Combining N-representability conditions on a budget: 8 electrons in 6 orbitals of performic acid with its O1–C bond stretched to 2.35 Å

Performic acid (CH₂O₃, SMILES O=COO, with its heavy atoms numbered from the left), with its O1–C bond stretched from 1.20 to 2.35 Å. It lies in the xy plane. Bond lengths in Å: C–O3 1.32. We keep 8 electrons in 6 localized RHF/cc-pVDZ orbitals, and freeze the other 24. Filled in the mean field: 1 = sp(C), 2 = s(O1), 3 = pz(O1), 4 = p(O1). Empty: 5 = πz*(C–O3), 6 = p′(O1).

H = Σ h_pq E_pq + ½ Σ (pq|rs)(E_pq E_rs − δ_qr E_ps), where E_pq = a_p†a_q + b_p†b_q, and a and b annihilate up and down electrons. Our bounds are for this finite model, defined by these rounded integrals, with h_pq = h_qp, (pq|rs) = (qp|rs) = (rs|pq) and all others zero. All energies are in millihartree.
h11 = −2932, h22 = −5337, h33 = −4649, h44 = −4638, h55 = −2071, h66 = −4523, h12 = −85, h14 = 7, h16 = 561, h24 = 3, h26 = 99, h35 = 124
(11|11) = 608, (11|22) = 305, (11|33) = 299, (11|44) = 298, (11|55) = 498, (11|66) = 355, (22|22) = 800, (22|33) = 765, (22|44) = 762, (22|55) = 211, (22|66) = 734, (33|33) = 789, (33|44) = 708, (33|55) = 210, (33|66) = 684, (44|44) = 783, (44|55) = 209, (44|66) = 682, (55|55) = 570, (55|66) = 254, (66|66) = 736
(12|12) = 11, (13|13) = 4, (14|14) = 4, (15|15) = 63, (16|16) = 68, (23|23) = 156, (24|24) = 155, (25|25) = 1, (26|26) = 144, (34|34) = 39, (35|35) = 2, (36|36) = 37, (46|46) = 37, (56|56) = 6
(11|12) = 6, (11|14) = −1, (11|16) = 90, (11|24) = 1, (11|26) = −47, (11|35) = 9, (22|14) = −2, (22|16) = −127, (22|26) = 6, (22|35) = −31, (33|12) = 2, (33|14) = −2, (33|16) = −114, (33|24) = −1, (33|26) = −6, (33|35) = −32, (44|12) = 2, (44|14) = −2, (44|16) = −114, (44|24) = −2, (44|26) = −6, (44|35) = −27, (55|12) = −1, (55|16) = 92, (55|26) = −30, (55|35) = 13, (66|12) = 5, (66|14) = −2, (66|16) = −109, (66|24) = −1, (66|26) = −13, (66|35) = −24
(12|16) = −3, (12|24) = −1, (12|26) = −38, (12|35) = 1, (13|15) = 5, (13|23) = 2, (13|36) = −10, (13|56) = 2, (14|24) = 2, (14|46) = −10, (15|23) = 7, (15|25) = −3, (15|36) = −1, (15|56) = 19, (16|26) = −5, (16|35) = 10, (23|25) = −9, (23|34) = −1, (23|36) = −5, (24|46) = −5, (25|56) = −1, (26|35) = −2, (26|46) = −1, (34|45) = −2, (36|56) = −2

What is the best lower bound on the energy E of the lowest singlet that we can find, if the conditions that we add to P, Q and G may cost 2000 in all? The variational 2-RDM (two-electron reduced density matrix) lower bound, or bootstrap, is a semidefinite program. Its unknowns are the one- and two-body moments (expectation values), and it minimizes ⟨H⟩ under conditions that the true state meets. The moments that it finds, the minimizer, need not be those of any state. They can be taken real, and averaged over spin rotations and the changes of orbitals' signs that leave H unchanged. We start with the sum rules ⟨N⟩ = 8, ⟨E_pq N⟩ = 8⟨E_pq⟩ and ⟨S²⟩ = 0, and with ⟨O†O⟩ ≥ 0 for every O that removes two electrons (the P condition), adds two (Q) or moves one (G).

For orbital 1, say, α1 = a1†a1, β1 = b1†b1, α1′ = 1 − α1, n1 = E11, m1 = 2 − n1, S1 is its spin, and z1 and s1 project on zero and single occupation. A configuration lists the number of electrons in each orbital. The upper bound comes from a trial state, here the lowest singlet eigenvector, at −20357.907. Its main configurations, with their weights rounded down, are 222200 85.9%, 121211 5.6%, 220202 2.5%, 222002 2.1%, 221210 1.9%, 022220 0.82%. Numbers are computed in floating point unless they are called proved. Proved bounds are rounded outwards. Unproved energies and gains can be off by 1 in their last digit, as we round them so that they add up. Working uses the printed numbers, an expectation value given without working uses the unrounded moments, and a 0 may be a small number rounded.

P, Q and G give −20369.504, which leaves a gap of 11.597. We show a few of the moments, rounded, in units of 10⁻⁴. We mostly pick ones that differ a lot from the trial state's, or that a test below depends on.
moment | meaning | trial state | minimizer
z1 | sp(C) empty | 125 | 447
m1m3 | holes in sp(C) times holes in pz(O1) | 596 | 1762
m1n5 | holes in sp(C) times electrons in πz*(C–O3) | 943 | 2106
m1n6 | holes in sp(C) times electrons in p′(O1) | 748 | 2539
S1·S5 | spin correlation of sp(C) and πz*(C–O3) | 128 | 261
S3·S5 | spin correlation of pz(O1) and πz*(C–O3) | −503 | −1148
E61 | an electron from sp(C) to p′(O1) | −793 | −1821
Against the trial state, the minimizer changes the terms of H that move no electrons by +22.30. Among the others, it saves most on moving an electron from sp(C) to p′(O1) (−18.93), then a pair from sp(C) to p′(O1) (−15.47).
With K = n5 + n6 electrons excited, ⟨K(K − 1)⟩/⟨K⟩ would be 1 for double excitations alone. It is 0.95 in the trial state and 1.43 in the minimizer, whose excitations come in larger bunches.

Erdahl's T1 condition is ⟨O†O + OO†⟩ ≥ 0 for any sum O of products of three annihilators. The three-body terms cancel. T2 is like T1, but for products of a creator followed by two annihilators. The negative eigenvalues of the whole T1 matrix, over spin orbitals, add up to −2309 in those units, with most weight on products of the orbitals 155 (19%), 156 (12%), 115 (11%) and 135 (10%). Those of T2 add up to −18296, led by 3†15 (8%), 6†15 (7%), 5†36 (5%) and 6†35 (4%).

To find the numbered tests, we scan thousands of simple inequalities at the minimizer, and pick a few that it breaks, favouring short ones with a large estimated gain.

(1) The spin of πz*(C–O3) can couple to sp(C) only while that holds one electron, and S1·S5 is −¾ in a singlet and ¼ in a triplet. So S1·S5 ≤ ¼ s1.
⟨¼ s1 − S1·S5⟩ = ¼(784) − 261 = −65, which is impossible. The trial state gives 16.7.

(2) An orbital that is empty or doubly occupied acts as a spin ½ (Anderson's pseudospin), which adding a pair flips. W = ¼[(n1 − 1)(n3 − 1) + (E13² + E31²)] is a product of the pseudospins of sp(C) and pz(O1). It is ¼ or −¾ if neither is singly occupied, and otherwise 0. So W ≤ ¼(1 − s3).
⟨¼(1 − s3) − W⟩ = ⟨¼ m1 + ½ z3 − ¼ m1m3 − ½ E31²⟩ = ¼(1679) + ½(162) − ¼(1762) − ½(431) ≈ −155, which is impossible. The trial state gives 103.

(3) W = S1·S6 − 2 S1·S5 vanishes unless sp(C) has an unpaired electron. If only orbital 6 has one too, W ≥ −¾, and if only 5 has, W ≥ −½. If both have, W is −¼ in the quartet and ¼ ± ½√7 in the doublets. So, rounding down, W ≥ −(9/8) s1.
⟨(9/8) s1 + S1·S6 − 2 S1·S5⟩ = (9/8)(784) + (−588) − 2(261) = −228, which is impossible. The trial state gives 40.

(4) X = α5 + β5 − β1′ takes integer values, so X(X − 1) ≥ 0.
⟨½X(X − 1)⟩ = ⟨β1′ − β1′α5 − β1′β5 + α5β5⟩ = 839 − 614 − 439 + 131 = −83, which is impossible. The trial state gives 35.

T2′ extends T2 by letting each of its two squares add its own single annihilators, on any of the same orbitals, to O. Braces limit O to some orbitals. Three sets in braces give the orbitals for each of O's three factors. Doublet or quartet limits O to that spin. We can ask that a few orbitals have a positive reduced density matrix, with only the electron numbers and spins that the other orbitals can complete. Its higher moments are new unknowns, shared with any other condition on those orbitals.
A condition's cost is its number of Lagrange multipliers: one for an equation or inequality, and r(r + 1)/2 for each spin block with r rows, which makes 2034 for P, Q and G. Its least eigenvalue is that of its matrix at the current minimizer, in the moments' units, with a row for each distinct product of operators. Its gain is the rise in the bound when we add it and solve again. A density matrix has a row for each allowed state. Higher moments are chosen to make the least eigenvalue as large as possible, even where kept conditions share them.
These are the candidates, each tried on its own. Some come from the tests. The others are of types drawn at random, with any orbitals picked from many choices for a large estimated gain, at this minimizer or at the one with another candidate added.
condition | cost | least eigenvalue | gain
(a) density matrix of {1,3} | 15 | −78 | 0.479
(b) (4) for every choice of orbitals | 30 | – | 0.246
(c) T2 on {1,4,6} | 423 | −39 | 0.091
(d) T2′ on {4,6}†{1,5}{3,4,6} | 673 | −38 | 0.064
(e) T1 on {1,2,3,5,6} | 875 | −366 | 6.836
(f) T1 on {1,3,4,5,6} | 875 | −390 | 7.429
(g) doublet T2 on {1,3,6}†{1,3,5,6}{1,3,5,6} | 1176 | −453 | 4.173
(h) quartet T2 on {1,2,3,5,6} | 1275 | −390 | 4.021

Do the gains add? We try some pairs.
conditions | cost | sum of their gains | gain together
(a) and (d) | 688 | 0.543 | 0.563
(a) and (f) | 890 | 7.908 | 7.429
(b) and (d) | 703 | 0.310 | 0.292
(b) and (e) | 905 | 7.082 | 6.836
(b) and (f) | 905 | 7.675 | 7.429
(c) and (f) | 1298 | 7.520 | 7.429
(c) and (h) | 1698 | 4.112 | 4.311
(d) and (e) | 1548 | 6.900 | 7.050
(e) and (f) | 1750 | 14.265 | 7.657
(e) and (h) | 2150 | 10.857 | 8.037
(f) and (g) | 2051 | 11.602 | 7.565
(g) and (h) | 2451 | 8.194 | 5.180
Of these pairs, (e) and (f) overlap most, by 6.608. (c) and (h) help each other most, by 0.199.

These are all the combinations that fit the budget and leave no room for another candidate.
conditions | cost | sum of their gains | gain together
(a), (b), (c) and (d) | 1141 | 0.880 | 0.801
(a), (b), (c) and (e) | 1343 | 7.652 | 6.973
(a), (b), (c) and (f) | 1343 | 8.245 | 7.429
(a), (b), (c) and (g) | 1644 | 4.989 | 4.216
(a), (b), (c) and (h) | 1743 | 4.837 | 4.311
(a), (b), (d) and (e) | 1593 | 7.625 | 7.050
(a), (b), (d) and (f) | 1593 | 8.218 | 7.430
(a), (b), (d) and (g) | 1894 | 4.962 | 4.264
(a), (b), (d) and (h) | 1993 | 4.810 | 4.093
(a), (b), (e) and (f) | 1795 | 14.990 | 7.657
(a), (c), (d) and (e) | 1986 | 7.470 | 7.051
(a), (c), (d) and (f) | 1986 | 8.063 | 7.430
We keep (a), (b), (e) and (f). Adding up the separate gains would have made the same choice.

The gap is now 3.940. What is still wrong with the minimizer? The unit is now 10⁻⁵.
moment | meaning | trial state | minimizer
n5 | electrons in πz*(C–O3) | 9565 | 15718
m1n6 | holes in sp(C) times electrons in p′(O1) | 7480 | 15889
S3·S5 | spin correlation of pz(O1) and πz*(C–O3) | −5027 | −9326
E61 | an electron from sp(C) to p′(O1) | −7933 | −14989
E61E26 | electrons from sp(C) to p′(O1) and from p′(O1) to s(O1) | −961 | −1727
Against the trial state, the minimizer changes the terms of H that move no electrons by +21.69. Among the others, it saves most on moving an electron from sp(C) to p′(O1) (−21.49).

The negative eigenvalues of T1 add up to −703, led by 366 (23%), 166 (19%), 255 (14%) and 135 (10%). Those of T2 add up to −19753, led by 3†15 (9%), 6†15 (9%), 4†16 (5%) and 3†16 (4%).

(5) This tests the amplitude for moving an electron from sp(C) to s(O1) with the T2 operators u = b2†a1a2, v = b2†a1a6 and w = b6†a2a6, writing (u,v) for ⟨u†v + vu†⟩.
(u,u) = ⟨α1α2β2′ + α1′α2′β2⟩ = ⟨β2′ + α1′α2′ − α1′β2′ − α2′β2′⟩ = 366 + 121 − 135 − 322 = 30
(v,v) = ⟨α1β2′α6 + α1′β2α6′⟩ = ⟨α1′ − α1′β2′ − α1′α6 + β2′α6⟩ = 6775 − 135 − 6109 + 324 = 855
(w,w) = ⟨α2α6β6′ + α2′α6′β6⟩ = ⟨α6 − α2′α6 + α2′β6 − α6β6⟩ = 11168 − 359 + 324 − 6066 = 5067
(u,v) = ⟨−a6†a2α1′ + a6†a2β2′⟩ = −(−194) + (−30) = 164
(u,w) = ⟨a6†b2†b6a1⟩ = −350
(v,w) = ⟨−a1†b6†b2a2⟩ = 417
For O = 11u − 2v + w, (O,O) = 121(30) + 4(855) + 5067 − 44(164) + 22(−350) − 4(417) = −4467, which is impossible. The trial state gives 5384.

Leaving out each addition in turn would lose 0.000, 0.000, 0.228 and 0.821. So (4) for every choice of orbitals, for one, could now be dropped. For comparison, P, Q and G would leave 3.728 with all of T1 at a cost of 2695, or 0.356 with all of T2′ at a cost of 30201.

For the conditions that we kept, the Lagrange multipliers write H as a constant plus terms with nonnegative expectation values (a sum-of-squares certificate, too long to print). Rounding them and the trial state, checking in exact arithmetic and rounding the result outwards proves −20361.848 ≤ E ≤ −20357.906.
Evaluating the certificate in the trial state shows where the remaining gap is, rounded so as to add up: 0.204 in P, 0.405 in Q, 2.288 in G, 0.615 in T1 on {1,2,3,5,6} and 0.428 in T1 on {1,3,4,5,6}. The other conditions have under 0.001 each.